Weighted cluster bounds for the Hubbard model with exchange on a chain with triangles and four sites per cell at n = 1/2

Spin-½ electrons move on an infinite one-dimensional lattice with sites A, B, C and D in each cell. Each cell's bonds, with the far end's cell offset in brackets, are of four types:
  α: A–B, A–C
  β: A–D
  γ: B–D, C–D
  δ: D–D(1)
Coordination numbers are 3 for A, 2 for B and C, and 5 for D.

  H = Σ_bonds [−t T_ij + J S_i·S_j] + Σ_sites U d_i,

with T_ij = Σ_σ (c†_iσ c_jσ + h.c.), n_i = n_i↑ + n_i↓, d_i = n_i↑ n_i↓ and S_i the spin at i. Here t = 1, J = 0.5 and U = 16. There are n = 1/2 electrons per site, or 2 per cell, and e is the ground-state energy per site. How well do clusters of 2 to 8 sites bound e from below?

Bounds are rounded outwards (lower ones down, upper ones up), and levels are rounded down unless marked “about”. Unless stated otherwise, gaps and percentages come from the printed numbers.

Single bonds. Sharing each site's terms equally among its bonds writes H − μ Σ n_i, with μ = −1.5, as a sum of two-site operators h.
  α, 2 per cell (1 = A, 2 = B): h = −T_12 + 0.5 S_1·S_2 + (16/3) d_1 + 8 d_2 + 0.5 n_1 + 0.75 n_2. With N = 0 to 4 electrons the lowest levels are 0, 0.625 − 0.125√65 ≥ −0.3828, 0.3242, 205/24 − (1/24)√1801 ≥ 6.7734 and 95/6.
  β, 1 per cell (1 = A, 2 = D): h = −T_12 + 0.5 S_1·S_2 + (16/3) d_1 + 3.2 d_2 + 0.5 n_1 + 0.3 n_2. The levels are 0, 0.4 − 0.1√101 ≥ −0.6050, −0.3554, 82/15 − (1/6)√85 ≥ 3.9300 and 152/15.
  γ, 2 per cell (1 = B, 2 = D): h = −T_12 + 0.5 S_1·S_2 + 8 d_1 + 3.2 d_2 + 0.75 n_1 + 0.3 n_2. The levels are 0, −0.5, −0.0534, 7.175 − 0.125√505 ≥ 4.3659 and 13.3.
  δ, 1 per cell (1 = D, 2 = D): h = −T_12 + 0.5 S_1·S_2 + 3.2(d_1 + d_2) + 0.3(n_1 + n_2). The levels are 0, −0.7, −0.6699, 3.1 and 7.6.
A cell has ⟨Σ n_i⟩ = 2, so e ≥ [2 × (−0.3828) − 0.605 + 2 × (−0.5) − 0.7 − 1.5 × 2]/4 ≥ −1.5177.

Upper bounds come from trial states. Uncorrelated sites, filled at random so as to minimize just the on-site terms, have energy 0. A Hartree–Fock state (local spins up to 0.26, hardly any net spin) gives e ≤ −0.7250. Matrix-product states of bond dimension 16 and 40 give e ≤ −1.0658 and −1.0665. A gap is the distance from a lower bound to −1.0665, relative to the energy 1.0665 gained over the uncorrelated sites.

Anderson's clusters. Averaging a ground state over the lattice's symmetries keeps its energy and gives equivalent terms equal means. The equivalent sites are B ~ C. So if a cluster operator h has the same total coefficient, for each type of term, as one cell of H − μ Σ n_i, then 4e − 2μ = ⟨h⟩, which is at least the lowest level λ of h over all sectors of particle number and Sᶻ. Each bound has its own best μ, and a cluster's means refer to a mixture of the lowest states of h with the right density. Several clusters (I, II, …) may share h, and then their λ add. In equal sharing, each of them counts once for every symmetric copy that it has per cell. The table gives the lower bound on e when each total is shared equally, and when the shares are optimized. Sites are named by position, so B1 is site B of cell 1.
row | sites | shape | bonds | largest sector | equal weights | optimized | gap | seconds
(a) | A0 B0 D0; A0 D0 D1 | triangle; path | 1α 1β 1γ; 1β 1δ | 9 | −1.4101 | −1.3052 | 22% | 0.1
(b) | A0 B0 D0; B0 D0 D1 | triangle; path | 1α 1β 1γ; 1γ 1δ | 9 | −1.4227 | −1.3041 | 22% | 0.1
(c) | A0 B0 D0 D1 | triangle, one dangling site | 1α 1β 1γ 1δ | 36 | −1.3313 | −1.2558 | 18% | <0.1
(d) | A0 B0 C0 D0 D1 | two triangles, one dangling site | 2α 1β 2γ 1δ | 100 | −1.1328 | −1.1134 | 4.4% | 0.1
(e) | A0 B0 C0 D0 A1 D1 | two triangles, two dangling sites | 2α 2β 2γ 1δ | 400 | −1.1466 | −1.1107 | 4.1% | 0.3
(f) | D0 A1 B1 C1 D1 D2 | two triangles, two dangling sites | 2α 1β 2γ 2δ | 400 | −1.1222 | −1.0809 | 1.4% | 0.2
(g) | A0 B0 C0 D0 A1 B1 D1 | three triangles | 3α 2β 3γ 1δ | 1225 | −1.1173 | −1.1074 | 3.8% | 0.8
(h) | B0 D0 A1 B1 C1 D1 D2 | two triangles, three dangling sites | 2α 1β 3γ 2δ | 1225 | −1.1358 | −1.0795 | 1.2% | 0.9
(i) | A0 B0 C0 D0 A1 B1 C1 D1 | four triangles | 4α 2β 4γ 1δ | 4900 | −1.1050 | −1.1050 | 3.6% | 1
With equal weights (e) and (h) each lose to some smaller cluster. Optimized, (f) with 6 sites beats every equal-weight row. At equal size, optimized (h) beats (g) despite having fewer bonds.

Number the sites as listed, from 1. Row (a) has bonds α 12, β 13, γ 23 in I and β 12, δ 23 in II. Its optimized weights, at μ = −1.53, round to
  h on I = −2 T_12 − 0.08 T_13 − 2 T_23 + S_1·S_2 − 1.45 S_1·S_3 + S_2·S_3 + 10.68 d_1 + 32 d_2 + 6.15 d_3 + 0.25 n_1 + 3.06 n_2.
  h on II = −0.92 T_12 − T_23 + 1.95 S_1·S_2 + 0.5 S_2·S_3 + 5.32 d_1 + 6.12 d_2 + 3.73 d_3 + 1.28 n_1 + 1.23 n_2 + 0.3 n_3.
With 0, 1, 2, … electrons the lowest levels are about 0.00, −1.659, −1.662, 0.01, 7.42, 20.09, 55.45 on I; 0.00, −0.498, −0.500, 0.61, 4.72, 12.65, 20.79 on II. The proved minima give e ≥ [−1.6623 − 0.4999 − 1.53 × 2]/4 ≥ −1.3056. A separate certificate, not shown, has less rounded coefficients, and its own minima over all particle numbers give −1.3052.

Row (d) has bonds α 12 13, β 14, γ 24 34, δ 45. Its optimized weights, at μ = 0.2, round to
  h = −2(T_12 + T_13)/2 − T_14 − 2(T_24 + T_34)/2 − T_45 + (S_1·S_2 + S_1·S_3)/2 + 0.5 S_1·S_4 + (S_2·S_4 + S_3·S_4)/2 + 0.5 S_4·S_5 + 16 d_1 + 32(d_2 + d_3)/2 + 14.09 d_4 + 1.91 d_5 − 0.2 n_1 − 0.4(n_2 + n_3)/2 − 0.31 n_4 + 0.11 n_5.
The levels are about 0.00, −2.91, −4.855, −4.852, −4.32, −3.26, −0.47, 13.42, 28.62, 45.15, 62.40. The proved minimum gives e ≥ [−4.8555 + 0.2 × 2]/4 ≥ −1.1139. A separate certificate with less rounded coefficients gives −1.1134.

Row (e) has bonds α 12 13, β 14 56, γ 24 34, δ 46. Its optimized weights, at μ = −0.08, round to
  h = −2(T_12 + T_13)/2 − 0.81 T_14 − 0.19 T_56 − 2(T_24 + T_34)/2 − T_46 + (S_1·S_2 + S_1·S_3)/2 + 0.08 S_1·S_4 + 0.42 S_5·S_6 + (S_2·S_4 + S_3·S_4)/2 + 0.5 S_4·S_6 + 15.01 d_1 + 0.99 d_5 + 32(d_2 + d_3)/2 + 13.41 d_4 + 2.59 d_6 − 0.1 n_1 + 0.18 n_5 + 0.16(n_2 + n_3)/2 − 0.19 n_4 + 0.27 n_6.
The levels are about 0.00, −2.62, −4.279, −4.283, −4.285, −3.44, −2.27, −0.84, 2.53, 16.15, 30.93, 47.45, 64.64. The proved minimum gives e ≥ [−4.2847 − 0.08 × 2]/4 ≥ −1.1112. A separate certificate with less rounded coefficients gives −1.1107.

Row (f) has bonds α 23 24, β 25, γ 35 45, δ 15 56. In its certificate, at μ = −0.12, h is the sum over rows of the coefficient times the average of the operators.
operators | equal share | mean at equal shares (uncertified) | optimized coefficient, rounded
d_i on D, total 16:
  d_1, d_6 | 2/3 | 0.001 | 0.99
  d_5 | 1/3 | 0.04 | 15.01
n_i on D, total 0.12:
  n_1, n_6 | 2/3 | 0.57 | −0.01
  n_5 | 1/3 | 0.63 | 0.13
The terms that leave no choice add −2(T_23 + T_24)/2 − T_25 − 2(T_35 + T_45)/2 − (T_15 + T_56)/2 + 16 d_2 + 32(d_3 + d_4)/2 + (S_2·S_3 + S_2·S_4)/2 + 0.5 S_2·S_5 + (S_3·S_5 + S_4·S_5)/2 + 0.5(S_1·S_5 + S_5·S_6)/2 + 0.12 n_2 + 0.24(n_3 + n_4)/2.
The levels are about 0.00, −2.50, −4.043, −4.084, −4.083, −3.70, −3.22, −2.26, −0.16, 14.53, 30.35, 47.37, 64.96. The proved minimum gives e ≥ [−4.0837 − 0.12 × 2]/4 ≥ −1.0810. A separate certificate with less rounded coefficients gives −1.0809. Equal weights let ⟨n_5⟩ exceed ⟨n_1⟩ by 0.06, and the optimum brings both to about 0.56.

Reweighting (f) gains 0.0413, or 74% of its gap at equal weights. By the unrounded bounds of separate runs, reweighting only d_i gives over 99% of that gain and only n_i gives 7%.

The gap 0.0144 of (f) splits among the terms of H by the difference of their uncertified means:
term | coefficient per site | mean in the bound | in the best trial state | part of the gap
T_ij on α bonds | −0.5 | 0.81588 | 0.81771 | −0.00092
T_ij on β bonds | −0.25 | 0.80045 | 0.81334 | −0.00322
T_ij on γ bonds | −0.5 | 0.77870 | 0.79156 | −0.00643
T_ij on δ bonds | −0.25 | 0.39410 | 0.29375 | 0.02509
d_i on A | 4 | 0.00748 | 0.00753 | 0.00020
d_i on B and C | 8 | 0.00282 | 0.00285 | 0.00024
d_i on D | 4 | 0.00981 | 0.00978 | −0.00012
S_i·S_j on α bonds | 0.25 | −0.11298 | −0.11154 | 0.00036
S_i·S_j on β bonds | 0.125 | −0.15482 | −0.16362 | −0.00110
S_i·S_j on γ bonds | 0.25 | −0.10094 | −0.10592 | −0.00125
S_i·S_j on δ bonds | 0.125 | −0.03049 | −0.01873 | 0.00147
These approximate parts add up to 0.01432.

Result: −1.0795 ≤ e ≤ −1.0665, a gap of 1.2%. The lower bound comes from row (h), by a separate certificate that is not shown. The best mean-field energy found, −0.7250, is too high by 0.3415 to 0.3545.